8 to 43 fermions held together by an exponential well in two dimensions

N identical fermions move in the two-dimensional continuum at zero total momentum, with H = Σpᵢ²/2m + Σv(rᵢⱼ) over all pairs and v(r) = −4 exp(−r). Units are ħ = m = 1. They have four spin states. Bound the bottom E of the spectrum when these hold 3 + 3 + 1 + 1, 5 + 4 + 1 + 1, 10 + 7 + 4 + 3 or 15 + 14 + 8 + 6 particles.

Bounds are rounded outwards (lower ones down, upper ones up), with each boson energy in the summary rounded up. Gaps come from the printed numbers.

Pairs. At zero total momentum H is the sum over pairs of ap² + v with a = 2/N (Hall–Post), so an even pair is above that operator's lowest even level, and an odd pair above its lowest odd one (0 if there is none). Even pairs outnumber odd ones by at most Σ(column − row) over the Young diagram whose columns are the spin populations.
Stars. H is also half the sum, over each choice of a central particle, of the others moving independently around it in ap² + v with a = 1/(N − 1) (Lévy-Leblond). They must fill its levels by Pauli's rule. Let Fₙ be the sum of the lowest n states; labels such as 1p count the levels within a partial wave. A spin state with n particles then contributes [(N − n)Fₙ + nFₙ₋₁]/2.
Upper bounds come from determinants of oscillator orbitals, the lowest being exp(−r²/2s), filled in the order x, y, xx, xy, …. With Q quanta, their internal kinetic energy is (Q + (N − 1))/2s, and their potential energy is a sum of Talmi integrals Iₖ, the means of v in the densities r²ᵏ exp(−r²/2s). As v is concave in r², any tangent α + λr² lies above it, and that solvable problem bounds E from the same side (envelope theory).

N = 3 + 3 + 1 + 1. At a = 1/4 the even and odd levels are at least −1.776 and −0.736. The diagram gives 2, so at least 13 of the 28 pairs are odd, and E ≥ 15 × (−1.776) + 13 × (−0.736) ≥ −36.21. At a = 1/7 the lowest states are at or above −2.081 (1s) and −1.112 (1p ×2), so E ≥ 5 F₃ + 3 F₂ + 7 F₁ = 5 × (−4.305) + 3 × (−3.193) + 7 × (−2.081) ≥ −45.68. The determinant has Q = 4 and ⟨H⟩ = 5.5/s + 14I₀ + 12I₁ + 2I₂. At s = 0.303, I₀, I₁, … ≈ −2.13119, −1.51966, −1.17612, so ⟨H⟩ ≈ 18.15 − 50.42 and E ≤ −32.27. The tangent at r = 0.919 has α ≈ −2.329 and λ ≈ 0.8682, so E ≤ 28α + 11√(16λ) ≤ −24.21.

N = 5 + 4 + 1 + 1. At a = 2/11 the even and odd levels are at least −1.953 and −0.949. The diagram gives −7, so at least 31 of the 55 pairs are odd, and E ≥ 24 × (−1.953) + 31 × (−0.949) ≥ −76.3. At a = 1/10 the lowest states are at or above −2.261 (1s), −1.348 (1p ×2), −0.907 (2s) and −0.736 (1d ×2), so E ≥ 3 F₅ + 6 F₄ + 2 F₃ + 10 F₁ = 3 × (−6.600) + 6 × (−5.864) + 2 × (−4.957) + 10 × (−2.261) ≥ −87.6. The determinant has Q = 10 and ⟨H⟩ = 10/s + (1271/64)I₀ + (429/16)I₁ − (35/32)I₂ + (117/16)I₃ + (135/64)I₄. At s = 0.279, I₀, I₁, … ≈ −2.181, −1.576, −1.233, −1.003, −0.8379, so ⟨H⟩ ≈ 35.8 − 93.3 and E ≤ −57.5. The tangent at r = 0.995 has α ≈ −2.215 and λ ≈ 0.7432, so E ≤ 55α + 20√(22λ) ≤ −40.9.

N = 10 + 7 + 4 + 3. At a = 1/12 the even and odd levels are at least −2.347 and −1.466. The diagram gives −51, so on average at least 163.5 of the 276 pairs are odd, and E ≥ 112.5 × (−2.347) + 163.5 × (−1.466) ≥ −503.8. At a = 1/23 the lowest states are at or above −2.630 (1s), −1.863 (1p ×2), −1.443 (2s), −1.308 (1d ×2), −1.034 (2p ×2) and −0.881 (1f ×2), so E ≥ 7 F₁₀ + 5 F₉ + 8.5 F₇ + 3.5 F₆ + 10 F₄ + 12.5 F₃ + 1.5 F₂ = 7 × (−14.245) + 5 × (−13.364) + 8.5 × (−11.449) + 3.5 × (−10.415) + 10 × (−7.799) + 12.5 × (−6.356) + 1.5 × (−4.493) ≥ −464.5. The determinant has Q = 37 and ⟨H⟩ = 30/s + ⟨V⟩. At s = 0.168, ⟨H⟩ ≈ 178.6 − 511.4 and E ≤ −332.8. The tangent at r = 0.88 has α ≈ −2.38915 and λ ≈ 0.942688, so E ≤ 276α + 60√(48λ) ≤ −255.8.

N = 15 + 14 + 8 + 6. At a = 2/43 the even and odd levels are at least −2.603 and −1.824. The diagram gives −191, so at least 547 of the 903 pairs are odd, and E ≥ 356 × (−2.603) + 547 × (−1.824) ≥ −1925. At a = 1/42 the lowest states are at or above −2.854 (1s), −2.192 (1p ×2), −1.807 (2s), −1.696 (1d ×2), −1.426 (2p ×2), −1.299 (1f ×2), −1.166 (3s), −1.100 (2d ×2) and −0.971 (1g ×2), so E ≥ 14 F₁₅ + 22 F₁₄ + 7 F₁₃ + 17.5 F₈ + 4 F₇ + 18.5 F₆ + 3 F₅ = 14 × (−23.195) + 22 × (−22.224) + 7 × (−21.253) + 17.5 × (−15.289) + 4 × (−13.863) + 18.5 × (−12.437) + 3 × (−10.741) ≥ −1548. The determinant has Q = 98 and ⟨H⟩ = 70/s + ⟨V⟩. At s = 0.121, ⟨H⟩ ≈ 579 − 1722 and E ≤ −1143. The tangent at r = 0.844 has α ≈ −2.44577 and λ ≈ 1.01893, so E ≤ 903α + 140√(86λ) ≤ −897.

Summary. The first bound puts every pair in the even level. The gap is between the best lower bound and the upper one, relative to the size of the lower bound.
N | no Pauli rule | parity | stars | upper bound | gap
3 + 3 + 1 + 1 | −49.73 | −36.21 | −45.68 | −32.27 | 11% (parity)
5 + 4 + 1 + 1 | −107.5 | −76.3 | −87.6 | −57.5 | 25% (parity)
10 + 7 + 4 + 3 | −647.8 | −503.8 | −464.5 | −332.8 | 28% (stars)
15 + 14 + 8 + 6 | −2351 | −1925 | −1548 | −1143 | 26% (stars)
Subtracting the energy of a Gaussian state of as many bosons proves that antisymmetry costs at least −36.21 + 49.12 = 12.91 for N = 8, −76.3 + 106.4 = 30.1 for N = 11, −464.5 + 644.4 = 179.9 for N = 24 and −1548 + 2341 = 793 for N = 43.